Free energy of the lattice gas with at most three particles to a bond on the square lattice with second neighbours

The infinite square lattice with second neighbours has a site at each integer (x,y). Sites that differ by (1,0) or (0,1) share a bond of type 1, and those that differ by (1,−1) or (1,1) share a bond of type 2. Each site holds n = 0 to 3 particles, and cᵢⱼ is 1 if nᵢ + nⱼ > 3 and otherwise 0. The Boltzmann weight has a factor (1 − cᵢⱼ) for each bond of type 1 and (5/2)^cᵢⱼ for each bond of type 2. Bound κ = lim Z^(1/N), where Z sums these weights on a rectangle of N sites with free boundaries. The free energy per site is −kT ln κ.

Bounds are rounded outwards (lower ones down, upper ones up). Gaps and percentages come from the printed numbers.

Let λₙ and μₙ be the growth factors of Z per row on an open strip and on a cylinder, with rows of n sites. Building Z column by column instead uses a matrix S that is symmetric, because the weights are mirror symmetric. Rayleigh's principle for S, with half of a strip as trial vector, gives κ^(n−m) ≥ λₙ/λₘ for odd m < n, and tr Sⁿ gives κⁿ ≤ μₙ for even n (Calkin–Wilf).

Each growth factor is the top eigenvalue of a transfer matrix T. Rows equivalent under spatial symmetry form one class. Entry (i, j) sums the weights of all rows of class j that can follow one of class i. Rows that are forbidden, or that nothing can follow, are left out.

Strip of 1, on 0, 1, 2, 3: T = [1 1 1 1; 1 1 1 0; 1 1 0 0; 1 0 0 0] has the characteristic factor x³ − 3x² + 1, so λ₁ ≈ 2.8794.
Strip of 2, on 00, 01, 02, 03, 11, 12: 2T = [2 4 4 4 2 4; 2 4 4 5 2 4; 2 4 5 5 2 5; 2 5 5 5 0 0; 2 4 4 0 2 4; 2 4 5 0 2 5] maps (27, 28, 31, 24, 22, 25) to (530, 554, 610, 469, 434, 490), so 469/24 ≤ 2λ₂ ≤ 554/28. Numerically, λ₂ ≈ 9.8323.
Cylinder of 2, joined both ways round, on 00, 01, 02, 03, 11, 12: 4T = [4 8 8 8 4 8; 4 8 8 25 4 8; 4 8 25 25 4 25; 4 25 25 25 0 0; 4 8 8 0 4 8; 4 8 25 0 4 25] maps (4, 6, 10, 9, 3, 7) to (284, 437, 726, 641, 212, 501), so 212/3 ≤ 4μ₂ ≤ 437/6. Numerically, μ₂ ≈ 17.994.
Cylinder of 3, on 000, 001, 002, 003, 011, 012, 111, 112: 4T = [4 12 12 12 12 24 4 12; 4 12 12 20 12 24 4 12; 4 12 20 20 12 40 4 20; 4 20 20 20 25 50 0 0; 4 12 12 25 12 24 4 12; 4 12 20 25 12 40 4 20; 4 12 12 0 12 24 4 12; 4 12 20 0 12 40 4 20] maps (32, 35, 47, 50, 37, 49, 27, 39) to (3908, 4308, 5780, 6143, 4558, 6030, 3308, 4780), so 3908/32 ≤ 4μ₃ ≤ 4558/37. Numerically, μ₃ ≈ 30.736.

Each eigenvalue lies between a Rayleigh quotient and the largest ratio (Tv)ᵢ/vᵢ of a positive vector (Collatz–Wielandt), and what follows uses those enclosures unrounded, or the exact values. The table takes the best m, and gives the least gap so far in ln κ over the estimated entropy, Δ ≈ 0.57 per site. The time at n = 5 includes finding μ₅.
n | m | κ ≥ | κ ≤ | gap/Δ | time
2 | 1 | 3.4147 | 4.2420 | 38% | <0.01 s
3 | 1 | 3.5350 | – | 32% | <0.01 s
4 | 3 | 3.7817 | 3.9629 | 8.2% | <0.01 s
5 | 3 | 3.8155 | – | 6.6% | 0.02 s
6 | 5 | 3.8880 | 3.9393 | 2.3% | 0.07 s
7 | 5 | 3.8987 | – | 1.8% | 0.1 s
8 | 7 | 3.9214 | 3.9360 | 0.65% | 2 s
9 | 7 | 3.9247 | – | 0.50% | 2 s

Parity matters here: μ₃^(1/3) = 3.132 is below κ. The trial vector may also weight the states 0, 1, 2, 3 along each side of the strip: (1, 1, 50, 50) lifts √(λ₃/λ₁) from 3.5350 to 3.8230, and (1, 0, 50, 35) lifts √(λ₅/λ₃) from 3.8155 to 3.9249.

Altogether 3.9249 ≤ κ ≤ 3.9360, so 1.3673 ≤ ln κ ≤ 1.3702. Averaging each interaction independently, like Pauling, gives κ ≈ 4 × (5/8)² × 625/256 = 3.8147, whose logarithm lies 5.0% of Δ below the lower bound.